A local average in the lattice gas on the bilayer trellis lattice with two types of bond

The infinite bilayer trellis lattice has sites A, B, C and D in each cell (x,y). With a bare letter meaning cell 0, the bonds of type 1 are the translates of A–A(1,0), A–C, A–C(−1,0), A–C(0,−1), B–B(1,0), B–D, B–D(−1,0), B–D(0,−1), C–C(1,0) and D–D(1,0); those of type 2 are the translates of A–B and C–D. Each site holds n = 0 or 1 particles. The Boltzmann weight has a factor (3/5)^(nᵢnⱼ) for each bond of type 1 and 2^(nᵢnⱼ) for each bond of type 2. Bound ⟨nᵢ⟩ on site B, averaged over the lattice's symmetries, in any periodic Gibbs state.

Bounds are rounded outwards (lower ones down, upper ones up), and the gaps between them come from the printed numbers.

Averaging over lattice symmetries keeps a state Gibbs. In a Gibbs state any finite set of free sites has Boltzmann probabilities given its boundary (the Dobrushin–Lanford–Ruelle equations), but the boundary's distribution is unknown. So any quantity's average lies between its least and greatest conditional mean, and terms that average to zero by symmetry may be added to it first. The tables give these conditional means, with one boundary state for each distinct row of means, and in each ⟨X⟩ is the wanted average.

Let site 0 = A be free, with the boundary 1 = A(1,0), 2 = A(−1,0), 3 = C, 4 = C(−1,0), 5 = C(0,−1), 6 = B. Take X = n₀, Y = (n₁ + n₂ + n₃ + n₄ + n₅ + n₆)/6 and V = n₆. By symmetry ⟨X⟩ = ⟨Y⟩ and ⟨X⟩ = ⟨V⟩.
boundary | odds 0:1 | X | Y | V | X − (8/17)(X − Y) + (9/49)(X − V) | X − (11/27)(X − Y) + (1/5)(X − V)
000000 | 1:1 | 1/2 | 0 | 0 | 0.357 | 0.396
000001 | 1:2 | 2/3 | 1/6 | 1 | 0.370 | 0.396
000010 | 5:3 | 3/8 | 1/6 | 0 | 0.346 | 0.365
000011 | 5:6 | 6/11 | 1/3 | 1 | 0.362 | 0.368
000110 | 25:9 | 9/34 | 1/3 | 0 | 0.346 | 0.346
000111 | 25:18 | 18/43 | 1/2 | 1 | 0.350 | 0.335
001110 | 125:27 | 27/152 | 1/2 | 0 | 0.362 | 0.344
001111 | 125:54 | 54/179 | 2/3 | 1 | 0.34517 | 0.311
011110 | 625:81 | 81/706 | 2/3 | 0 | 0.396 | 0.363
011111 | 625:162 | 162/787 | 5/6 | 1 | 0.355 | 0.303
111110 | 3125:243 | 0.0721 | 5/6 | 0 | 0.444 | 0.3967
111111 | 3125:486 | 0.135 | 1 | 1 | 0.383 | 0.314
X − (8/17)(X − Y) + (9/49)(X − V) is least at 001111, so ⟨X⟩ ≥ 0.3451. X − (11/27)(X − Y) + (1/5)(X − V) is greatest at 111110, so ⟨X⟩ ≤ 0.3967.

Using every such identity gives a linear program for the boundary states' probabilities. Each row below adds one set of free sites, which replaces any that it contains. Gaps are relative to |⟨nᵢ⟩|, which is 0.354 at the last row's midpoint.
region added | unknowns | ⟨nᵢ⟩ ≥ | ⟨nᵢ⟩ ≤ | gap | time
each single site | 40 | 0.345 | 0.369 | 6.8% | <0.01 s
C(−1,0), A | 136 | 0.348 | 0.367 | 5.4% | 0.01 s
A, A(1,0) | 408 | 0.3493 | 0.3589 | 2.7% | 0.08 s
A, B | 696 | 0.3512 | 0.3575 | 1.8% | 0.3 s
A, C, A(1,0) | 832 | 0.3513 | 0.3569 | 1.6% | 0.6 s
C(−1,0), D(−1,0), A, B | 1,616 | 0.3520 | 0.3564 | 1.2% | 3 s

In row 3, the range is [0.1100, 0.5946] from one region and its own symmetries alone, [0.3466, 0.3753] with identities between single sites and [0.3492, 0.3603] with those between pairs. The largest shifts, in total variation, that each neighbour alone can cause in a site's distribution sum to as much as 5×60/473 + 15/88 ≈ 0.805, so Dobrushin's criterion proves the Gibbs state unique. With the weight (3/5)^(nᵢnⱼ) changed to w^(nᵢnⱼ), row 3 gives [0.2294, 0.2610] at w = 1/4, [0.2748, 0.2954] at w = 2/5, [0.4235, 0.4269] at w = 3/4 and [0.4746, 0.4755] at w = 5/6.